The second electron miniband of an InAs/InP superlattice with three layers in 13 nm

At zero in-plane momentum, an electron's envelope u(z) has H = −(d/dz) p (d/dz) + V, with p = (38.1/m) meV nm² for a relative mass m. These model layers repeat without end:

layer | material | d (nm) | V (meV) | m
1 | InP | 3 | 600 | 0.08
2 | InAs | 7 | 0 | 0.023
3 | InAs0.5P0.5 | 3 | 300 | 0.05

Enclose miniband 2 for all Bloch vectors, in meV.

All bounds are rounded outwards (lower ones down, upper ones up). Widths, gaps and percentages come from the printed bounds.

A free (Neumann) cut lets u jump, so it can only lower the levels. A hard (Dirichlet) one forces u = 0, and can only raise them. Neither leaves any dependence on the Bloch vector. Cutting all three interfaces leaves boxes with levels V + p(jπ/d)², from j = 0 if free and j = 1 if hard. Here p ≈ 476.3, 1656.5, 762.0 and pπ²/d² ≈ 522.3, 333.7, 835.6. Rounded outwards, the free levels start 0, 300, 333 and the hard ones 334, 1123, 1136.

Each level is certified by a count. A layer's solution with end values u and w gives ⟨H − E⟩ = a(u² + w²) − 2buw, where q = √(|E − V|/p), a = pq cot qd and b = pq/sin qd (hyperbolic if E < V). Adding these forms gives an exact Schur complement, a cyclic matrix in which neighbouring interfaces couple by −b (the last by +b if u is antiperiodic). So the levels below E number Σ ⌊qd/π⌋, over layers with E > V, plus that matrix's negative pivots (Wittrick–Williams).

By Floquet theory the bottom of miniband 2 is the second antiperiodic level. At E = 384.1, with p and q unrounded in the later columns:

layer | E − V | q | qd | a | b
1 | −215.9 | 0.6733 | 2.020 | 332.15 | 86.61
2 | 384.1 | 0.4815 | 3.371 | 3420.31 | −3512.09
3 | 84.1 | 0.3322 | 0.997 | 163.75 | 301.49

From the interface before layer 1, the diagonal is 495.90, 3752.46, 3584.06 and the corner entry 301.49. These rounded entries have pivots 496, 3737, 0.64, of the same signs as the exact ones, so the count is 1 + 0 = 1 and the bottom is above 384.1.

The top of miniband 2 is the second periodic level. At E = 414.8:

layer | E − V | q | qd | a | b
1 | −185.2 | 0.6236 | 1.871 | 311.417 | 93.696
2 | 414.8 | 0.5004 | 3.503 | 2194.016 | −2345.385
3 | 114.8 | 0.3881 | 1.164 | 127.272 | 321.987

From the interface before layer 1, the diagonal is 438.689, 2505.433, 2321.288 and the corner entry −321.987. These rounded entries have pivots 439, 2485, −0.39, of the same signs as the exact ones, so the count is 1 + 1 = 2 and the top is below 414.8.

Bisecting on the same count gives the levels for each choice of cut:

cut at | bottom ≥ | top ≤ | excess over the last row's width | time
every interface | 300 | 1123 | 2591% | –
middle of layer 1 only | 383.7 | 416.3 | 6.6% | 0.2 s on average
middle of layer 2 only | 102 | 468 | 1097% | –
middle of layer 3 only | 378 | 493 | 276% | –
no cut | 384.17 | 414.75 | – | 16 ms

With no cut, the bottom is also at most 384.18 and the top at least 414.74, so the width lies in [30.56, 30.58]. Miniband 1 ends in [96.37, 96.38], so the gap below lies in [287.79, 287.81]. Miniband 3 starts in [602.53, 602.54], so the gap above lies in [187.78, 187.80].